Five strictly correlated electrons in a row of two model atoms

On a continuous line, the density ρ is a sum of normalized peaks, with weights 2.5 for exp(−3|x|) and 2.5 for exp(−|x − 5|). Pairs at distance d repel with w = 1/d. V is the least mean repulsion of any plan, a joint distribution of the five positions with density ρ.

Bounds on the repulsion are rounded outwards (lower ones down, upper ones up), but the terms of a sum to the nearest. Gaps come from the printed numbers.

Let N(x) be the mean number to the left of x. For falling, convex w, Seidl's plan is optimal (Colombo, De Pascale and Di Marino): draw t uniformly from (0, 1), and put the electrons where N(x) = t, t + 1, t + 2, t + 3 and t + 4. It keeps the count in every interval as steady as whole numbers allow. Here the electrons' territories meet at x = −0.08, 0.30, 4.08 and 5.22.

To bound its energy, cut t into K equal slices. Since w is convex, a pair's mean repulsion in a slice is at least w at its mean distance (Jensen), and at most the chord of w there, drawn across all distances that the positions' ranges allow (w at the least, if they are unbounded). For K = 5, with the chords from unrounded positions:
t | ranges of the positions | mean positions | repulsion ≥ | ≤
0 to 0.2 | −∞ to −0.62, −0.08 to −0.02, 0.30 to 0.46, 4.08 to 4.42, 5.22 to 5.45 | −0.967, −0.046, 0.373, 4.261, 5.331 | 1.086 + 0.746 + 0.191 + 0.159 + 2.387 + 0.232 + 0.186 + 0.257 + 0.202 + 0.935 ≥ 6.38 | 7.77
0.2 to 0.4 | −0.62 to −0.38, −0.02 to 0.04, 0.46 to 0.79, 4.42 to 4.67, 5.45 to 5.73 | −0.488, 0.012, 0.598, 4.551, 5.583 | 2.000 + 0.921 + 0.198 + 0.165 + 1.706 + 0.220 + 0.180 + 0.253 + 0.201 + 0.969 ≥ 6.81 | 7.30
0.4 to 0.6 | −0.38 to −0.25, 0.04 to 0.11, 0.79 to 2.48, 4.67 to 4.87, 5.73 to 6.14 | −0.312, 0.072, 1.418, 4.775, 5.923 | 2.604 + 0.578 + 0.197 + 0.160 + 0.743 + 0.213 + 0.171 + 0.298 + 0.222 + 0.871 ≥ 6.05 | 6.84
0.6 to 0.8 | −0.25 to −0.15, 0.11 to 0.19, 2.48 to 3.57, 4.87 to 5.04, 6.14 to 6.83 | −0.198, 0.146, 3.123, 4.958, 6.446 | 2.907 + 0.301 + 0.194 + 0.151 + 0.336 + 0.208 + 0.159 + 0.545 + 0.301 + 0.672 ≥ 5.77 | 6.16
0.8 to 1 | −0.15 to −0.08, 0.19 to 0.30, 3.57 to 4.08, 5.04 to 5.22, 6.83 to ∞ | −0.113, 0.240, 3.850, 5.129, 7.833 | 2.833 + 0.252 + 0.191 + 0.126 + 0.277 + 0.205 + 0.132 + 0.782 + 0.251 + 0.370 ≥ 5.41 | 6.09

Averaging over the slices, with the last upper bound standing for V in gap/V:
K | V ≥ | V ≤ | gap/V | time
1 | 4.96 | no bound | – | 0.01 s
2 | 5.86 | 10.56 | 76% | 0.01 s
5 | 6.084 | 6.832 | 12% | 0.02 s
20 | 6.171 | 6.233 | 1.0% | 0.08 s
100 | 6.1785 | 6.1834 | 0.079% | 0.4 s
500 | 6.17918 | 6.17975 | 0.0092% | 2 s

The dual certificate is the Kantorovich potential u, whose slope at x is the leftward force from the other electrons when one is at x. With u(−∞) = 0, uncertified and from unrounded positions:
x | ρ | N(x) | the others | u′ | u
−1 | 0.19 | 0.065 | −0.1, 0.3, 4.2, 5.3 | 1.74 | 2.19
0 | 3.8 | 1.258 | −0.5, 0.5, 4.5, 5.5 | 0.12 | 7.03
1 | 0.21 | 2.461 | −0.3, 0.1, 4.7, 5.8 | −1.57 | 2.41
2 | 0.072 | 2.559 | −0.3, 0.1, 4.8, 6.0 | −0.28 | 1.66
3 | 0.17 | 2.669 | −0.2, 0.1, 4.9, 6.3 | 0.14 | 1.60
4 | 0.46 | 2.960 | −0.1, 0.3, 5.2, 8.4 | 0.63 | 1.98
5 | 1.2 | 3.750 | −0.2, 0.2, 3.4, 6.6 | −0.08 | 2.61
6 | 0.46 | 4.540 | −0.3, 0.1, 1.7, 4.8 | −0.82 | 1.75
7 | 0.17 | 4.831 | −0.1, 0.2, 3.7, 5.1 | −0.40 | 1.16
8 | 0.062 | 4.938 | −0.1, 0.3, 4.0, 5.2 | −0.22 | 0.86
9 | 0.023 | 4.977 | −0.1, 0.3, 4.0, 5.2 | −0.14 | 0.69

Moving the peaks, with their shapes fixed (K = 200):
centres | V ≥ | V ≤
0, 2.5 | 8.0463 | 8.0483
0, 3.75 | 6.7765 | 6.7787
0, 7.5 | 5.6646 | 5.6663
0, 10 | 5.4412 | 5.4431